A parabolic quantum dot with Rashba coupling in a magnetic field

An electron in the continuum plane has H = ½π² + 2r² + 1.5(σ_xπ_y − σ_yπ_x), with π = p + 1.5(−y, x) for a field B = 3, Pauli matrices σ and ħ = m = e = 1. Enclose E, the lowest level with J = L_z + σ_z/2 = 1/2.

Bounds, including intermediate ones, are rounded outwards (lower ones down, upper ones up). Relative gaps and percentages come from the printed numbers.

The Fock–Darwin frequencies are Ω = √(4 + 2.25) = 2.5 and Ω ± B/2 = 4 and 1. With n₊ and n₋ circular quanta, L_z = n₊ − n₋ and the energy is 2.5 + 4n₊ + n₋. The coupling raises n₊ while turning ↑ to ↓, with the squared element (1.5·4)²(n₊ + 1)/2.5 = 14.4(n₊ + 1), and raises n₋ while turning ↓ to ↑, with 0.9(n₋ + 1). The sector is a chain with energies aᵢ and bonds bᵢ from i to i + 1:
i | n₊, n₋, spin | aᵢ | bᵢ²
0 | 0, 0, ↑ | 2.5 | 14.4
1 | 1, 0, ↓ | 6.5 | 0.9
2 | 1, 1, ↑ | 7.5 | 28.8
3 | 2, 1, ↓ | 11.5 | 1.8
4 | 2, 2, ↑ | 12.5 | 43.2
5 | 3, 2, ↓ | 16.5 | 2.7
6 | 3, 3, ↑ | 17.5 | 57.6
7 | 4, 3, ↓ | 21.5 | 3.6

Read as a gauge field, the coupling costs 2.25, and the diamagnetic inequality gives H ≥ 2 − 2.25 = −0.25. Completing a square on each mode instead leaves 2.5 − 3.6 for ↑ and 2.5 − 0.9 for ↓, so H ≥ −1.1.

Cutting the chain gives upper bounds. For lower bounds, Cauchy–Schwarz trades each bond b of the tail for shifts −w and −b²/w of its two sites. If the tail then stays above ε, there are at most as many levels below ε as negative pivots dᵢ = aᵢ − ε − bᵢ²/dᵢ₊₁.

Keep 3 sites, with w alternating between 2.9 and 0.2 from b₂ on. Site 3 becomes 11.5 − 0.2 − 28.8/2.9 ≥ 1.368, and site 4 becomes 12.5 − 2.9 − 1.8/0.2 ≥ 0.600. Every two sites these rise by 0.034 and 0.50. At ε = 0.155:
  d₂ = 7.345 − 2.9 ≈ 4.445
  d₁ = 6.345 − 0.9/4.445 ≈ 6.14253
  d₀ = 2.345 − 14.4/6.14253 ≈ 0.00069
With no negative pivots, E ≥ 0.155. The plain cut at ε = 0.178 has
  d₂ = 7.322
  d₁ = 6.322 − 0.9/7.322 ≈ 6.199083
  d₀ = 2.322 − 14.4/6.199083 ≈ −0.00092
With one negative pivot, E ≤ 0.178.

Keep 6 sites, with w alternating between 0.19 and 2.9 from b₅ on. Site 6 becomes 17.5 − 2.9 − 2.7/0.19 ≥ 0.3894736, and site 7 becomes 21.5 − 0.19 − 57.6/2.9 ≥ 1.4479310. Every two sites these rise by 0.26 and 0.034. At ε = 0.1591830:
  d₅ = 16.340817 − 0.19 ≈ 16.150817
  d₄ = 12.340817 − 43.2/16.150817 ≈ 9.6660297
  d₃ = 11.340817 − 1.8/9.6660297 ≈ 11.15459783
  d₂ = 7.340817 − 28.8/11.15459783 ≈ 4.75892203
  d₁ = 6.340817 − 0.9/4.75892203 ≈ 6.151698541
  d₀ = 2.340817 − 14.4/6.151698541 ≈ 0.000000085
With no negative pivots, E ≥ 0.1591830. The plain cut at ε = 0.1591846 has
  d₅ = 16.3408154
  d₄ = 12.3408154 − 43.2/16.3408154 ≈ 9.6971285
  d₃ = 11.3408154 − 1.8/9.6971285 ≈ 11.15519344
  d₂ = 7.3408154 − 28.8/11.15519344 ≈ 4.75905829
  d₁ = 6.3408154 − 0.9/4.75905829 ≈ 6.151702356
  d₀ = 2.3408154 − 14.4/6.151702356 ≈ −0.000000063
With one negative pivot, E ≤ 0.1591846.

In exact arithmetic, with gaps relative to the oscillator energy 2.5:
sites | first w | lower | upper | relative gap | seconds
1 | 2.9 | −0.5 | 2.6 | 1.2 | 0.03
2 | 0.21 | 0.153 | 0.211 | 0.023 | 0.04
3 | 2.9 | 0.155 | 0.178 | 0.0092 | 0.04
4 | 0.2 | 0.15914 | 0.15964 | 2.0e-4 | 0.03
5 | 2.9 | 0.15917 | 0.15929 | 4.8e-5 | 0.04
6 | 0.19 | 0.1591830 | 0.1591846 | 6.4e-7 | 0.04
8 | 0.19 | 0.1591831031 | 0.1591831056 | 1.0e-9 | 0.04

The eigenstate's weights on sites 0 to 5 are about 0.7147, 0.2719, 0.0108, 0.0025, 4.8e-5 and 8.0e-6 (uncertified). They give ⟨σ_z⟩ ≈ 0.451. Second-order perturbation theory from site 0 gives 2.5 − 14.4/4 ≈ −1.100, which is below the best lower bound by 50% of 2.5.

The lowest level at six values of J:
J | without the coupling | lower | upper
3/2 | 6.5 | 2.71765 | 2.71766
1/2 | 2.5 | 0.15918 | 0.15919
−1/2 | 2.5 | 0.74284 | 0.74285
−3/2 | 3.5 | 1.43838 | 1.43839
−5/2 | 4.5 | 2.18542 | 2.18543
−7/2 | 5.5 | 2.96397 | 2.96398
Of these, J = 1/2 is the lowest.